Bounds on the lowest ²A₁ and ⁴A₁ levels of He₂H₂³⁺ (triangle with a tail, R = 1.5 bohr)

Three electrons move in the continuum around fixed nuclei: H(1), H(2) and He(1) form an equilateral triangle of side R, and He(2) is a distance R beyond He(1), on the line from the triangle's centre, where R = 1.5. In atomic units Ĥ = h₁ + h₂ + h₃ + 1/r₁₂ + 1/r₁₃ + 1/r₂₃, with h = −∇²/2 − 1/r_H(1) − 1/r_H(2) − 2/r_He(1) − 2/r_He(2). Energies omit the nuclear repulsion, 1/1.5 + 2·2/1.5 + 4/1.5 + 2·2/2.898 ≈ 7.380. The point group is C2v, with H(1) at (0, 0.75, −1.37), H(2) at (0, −0.75, −1.37), He(1) at (0, 0, −0.07) and He(2) at (0, 0, 1.43). In each of the sectors ²A₁ (totally symmetric) and ⁴A₁, the levels are E₀ ≤ E₁ ≤ …, with each multiplet counted once. Enclose E₀.

Bounds are rounded outwards (lower ones and ρ down, upper ones up). Percentage gaps come from the printed numbers.

The simplest bound unites the centres. With the hydrogen-like g_A = −∇²/2 − 6/r_A, h = (1/6)g_H(1) + (1/6)g_H(2) + (1/3)g_He(1) + (1/3)g_He(2), so dropping the repulsion and filling each g's shells gives at least −40.5 for doublets (1s² 2s) and −27 for quartets (1s 2s 2p). The states of h below −0.9 are counted by the eigenvalues above 1 of its Birman–Schwinger kernel. Expanding that in 2024 Sturmians, with a bound on the rest, shows that eigenvalue number 28 is at most 0.979, so there are only 27: 12×a₁ + 6×b₂ + 6×b₁ + 3×a₂. Gaussian orbitals |i⟩ approximate those, and 3×b₁ + 2×b₂ + 5×a₁ + a₂ more allow for correlation. Bounds on their residuals prove h ≥ Σ eᵢ|i⟩⟨i| − 0.9(1 − P), where P projects on all 38. These are the main ones used below, with their radius about the centre of charge, their mean inverse distance from each kind of centre (which shows where they sit) and their e:

orbital | √⟨r²⟩ | ⟨1/r_H(1)⟩ | ⟨1/r_He(1)⟩ | ⟨1/r_He(2)⟩ | e
1a₁ | 0.932 | 0.62 | 1.85 | 0.89 | −4.747
2a₁ | 1.50 | 0.51 | 0.91 | 1.75 | −3.817
3a₁ | 1.74 | 0.98 | 0.93 | 0.56 | −2.846
1b₂ | 1.65 | 0.74 | 0.76 | 0.49 | −2.627
1b₁ | 1.7 | 0.51 | 0.77 | 0.58 | −2.458
4a₁ | 2.2 | 0.44 | 0.63 | 0.57 | −1.953
5a₁ | 2.8 | 0.38 | 0.51 | 0.61 | −1.673
6a₁ | 2.5 | 0.44 | 0.48 | 0.39 | −1.550
1a₂ | 2.5 | 0.42 | 0.48 | 0.40 | −1.540

Without repulsion a configuration has its bare energy, the sum of its e. Bazley's projection restores part of the repulsion: by Cauchy–Schwarz, 1/r₁₂ is at least the operator that is (Q r₁₂ Q)⁻¹ on a set Q of orbital pairs and 0 elsewhere. One use of it is to split Ĥ into pairs, as half the sum of hᵢ + hⱼ + 2/rᵢⱼ. Each term is then above −7.406 (³A₁) as a triplet and −7.734 (¹A₁) as a singlet. That gives (3/4)(−7.406 − 7.734) ≥ −11.355 for doublets, which have on average 3/2 pairs of each kind, and (3/2)(−7.406) ≥ −11.109 for quartets, whose three pairs are all triplets. With the three projected repulsions kept together, a state with an electron outside P is only known to lie above the other two electrons' bound plus that electron's −0.9. That is a ceiling on the bounds, at −8.528 − 0.9 = −9.428 for doublets and −7.969 − 0.9 = −8.869 for quartets. With all pairs in Q, the sectors with the lowest bounds are:

sector | lowest configuration | bare | configurations | E₀ ≥
²A₁ | (1a₁)² 2a₁ | −4.747 − 4.747 − 3.817 = −13.311 | 4945 | −11.014
²B₂ | (1a₁)² 1b₂ | −4.747 − 4.747 − 2.627 = −12.121 | 4480 | −10.047
²B₁ | (1a₁)² 1b₁ | −4.747 − 4.747 − 2.458 = −11.952 | 4649 | −9.844
²A₂ | (1a₁)² 1a₂ | −4.747 − 4.747 − 1.540 = −11.034 | 4204 | ceiling
⁴A₁ | 1a₁ 2a₁ 3a₁ | −4.747 − 3.817 − 2.846 = −11.410 | 2158 | −9.813
⁴B₂ | 1a₁ 2a₁ 1b₂ | −4.747 − 3.817 − 2.627 = −11.191 | 2092 | −9.564
⁴B₁ | 1a₁ 2a₁ 1b₁ | −4.747 − 3.817 − 2.458 = −11.022 | 2158 | −9.349
⁴A₂ | 1a₁ 2a₁ 1a₂ | −4.747 − 3.817 − 1.540 = −10.104 | 2028 | ceiling

The next bare energies in ²A₁ are 1a₁ (2a₁)² at −12.381, (1a₁)² 3a₁ at −12.340 and (1a₁)² 4a₁ at −11.447. The next bare energies in ⁴A₁ are 1a₁ 2a₁ 4a₁ at −10.517, 1a₁ 2a₁ 5a₁ at −10.237 and 1a₁ 2a₁ 6a₁ at −10.114. With Q limited to pairs of the lowest orbitals (170 s in all), the ceiling and the first two levels' bounds are:

orbitals | ²A₁ ceiling | E₀ ≥ | E₁ ≥ | ⁴A₁ ceiling | E₀ ≥ | E₁ ≥
2 | −9.519 | −11.466 | −11.186 | −8.917 | −10.864 | −9.971
3 | −9.491 | −11.154 | −10.545 | −8.899 | −9.953 | −9.912
4 | −9.488 | −11.150 | −10.542 | −8.899 | −9.953 | −9.912
6 | −9.484 | −11.143 | −10.538 | −8.899 | −9.953 | −9.911
9 | −9.473 | −11.108 | −10.412 | −8.889 | −9.884 | −9.540
13 | −9.468 | −11.101 | −10.402 | −8.887 | −9.872 | −9.277
27 | −9.462 | −11.086 | −10.387 | −8.883 | −9.859 | −9.067
32 | −9.444 | −11.051 | −10.354 | −8.876 | −9.831 | −9.054
38 | −9.428 | −11.014 | −10.319 | −8.869 | −9.813 | −9.037

For a normalized ψ of K symmetrized correlated Gaussians, λ = ⟨Ĥ⟩ is an upper bound and r = (Ĥ − λ)ψ is the residual. If λ < ρ ≤ E₁, then (Ĥ − E₀)(Ĥ − ρ) ≥ 0, which gives Temple's E₀ ≥ λ − ‖r‖²/(ρ − λ). Even with half its kinetic energy, h is certified to stay above −7.2. So with T the electrons' kinetic energy and any s > 0, Ĥ + c ≥ (T + s)/2 for c = 21.6 + s/2. Dividing the product by Ĥ + c discounts the residual's short wavelengths, and gives the weighted bound E₀ ≥ λ − μ(ρ + c)/(ρ − λ) for a certified μ ≥ 2⟨r|(T + s)⁻¹|r⟩. Both norms are rounded up far enough to cover the rounding of λ.

²A₁ has ρ = −10.319, s = 5 and c = 24.1:

K | λ | ‖r‖² | μ | Temple's bound | weighted bound | seconds
4 | −10.691 | 10.4 | 0.255 | −38.7 | −20.138 | 0.3
8 | −10.799 | 8.55 | 0.161 | −28.7 | −15.422 | 0.7
16 | −10.869 | 6.50 | 0.0813 | −22.7 | −12.907 | 1.8
32 | −10.906 | 4.42 | 0.0347 | −18.44 | −11.721 | 5.2
64 | −10.920 | 2.72 | 0.0114 | −15.45 | −11.182 | 17
128 | −10.9248 | 1.40 | 0.00294 | −13.24 | −10.9917 | 56
256 | −10.9259 | 0.694 | 0.000682 | −12.07 | −10.9414 | 210

In the last row ρ − λ = 0.6069, so the weighted bound subtracts 0.000682·13.781/0.6069 ≤ 0.0155.

⁴A₁ has ρ = −9.037, s = 5 and c = 24.1:

K | λ | ‖r‖² | μ | Temple's bound | weighted bound | seconds
4 | −9.612 | 11.1 | 0.247 | −29.0 | −16.083 | 0.2
8 | −9.706 | 7.72 | 0.104 | −21.3 | −12.048 | 0.4
16 | −9.752 | 5.06 | 0.0437 | −16.83 | −10.673 | 1.5
32 | −9.771 | 3.38 | 0.0157 | −14.38 | −10.094 | 4.7
64 | −9.7781 | 1.91 | 0.00444 | −12.36 | −9.8684 | 19
128 | −9.7800 | 0.979 | 0.00117 | −11.10 | −9.8038 | 51
256 | −9.78047 | 0.501 | 0.000240 | −10.455 | −9.78534 | 220

In the last row ρ − λ = 0.74347, so the weighted bound subtracts 0.000240·15.063/0.74347 ≤ 0.00487.

Here are the lower bounds together. In brackets is each one's gap to the best upper bound, relative to the ionization energy (the ion's ground energy, from a separate trial function, less this level's upper bound: −8.477 + 10.925 = 2.448 for ²A₁) and the mean electron repulsion (1.553 for ⁴A₁).

method | ²A₁ | ⁴A₁
united centres | −40.5 (1208%) | −27 (1109%)
bare | −13.311 (97%) | −11.410 (105%)
pairs | −11.355 (18%) | −11.109 (86%)
Bazley, 38 orbitals | −11.014 (3.6%) | −9.813 (2.1%)
Temple | −12.07 (47%) | −10.455 (43%)
weighted | −10.9414 (0.63%) | −9.78534 (0.31%)
E₀ ∈ | [−10.9414, −10.9259] | [−9.78534, −9.78047]

⁴A₁ − ²A₁ is in [1.14056, 1.16093], and the first row whose bound on ⁴A₁ proves that order is "Bazley, 38 orbitals". Adding at least 7.380 for the centres puts ²A₁ above −3.562, at least 1.285 above separated ground-state He + He⁺ + H⁺ + H⁺ (at most −(2 − 5/16)² − 2 ≤ −4.847, by a screened 1s² trial function). Adding at least 7.380 for the centres puts ⁴A₁ above −2.406, at least 2.094 above separated ground-state He⁺ + He⁺ + H + H⁺ (−2 − 2 − 1/2 = −4.5). The lowest doublet is ²A₁, as the same methods give ²B₂ ≥ −10.047, ²B₁ ≥ −9.844 and at least −9.428 in every other sector. The lowest quartet is ⁴A₁, as the same methods give ⁴B₂ ≥ −9.564, ⁴B₁ ≥ −9.349 and at least −8.869 in every other sector. The last trial functions have these means, which are not bounds (Σ runs over the electrons or their pairs, and equivalent centres are averaged):

state | kinetic energy | r₁₂ | Σ1/rᵢⱼ | Σ1/r_H(1) | Σ1/r_He(1) | Σ1/r_He(2)
²A₁ | 5.234 | 1.80 | 2.138 | 1.881 | 3.971 | 3.297
⁴A₁ | 6.040 | 2.31 | 1.553 | 2.062 | 3.511 | 3.114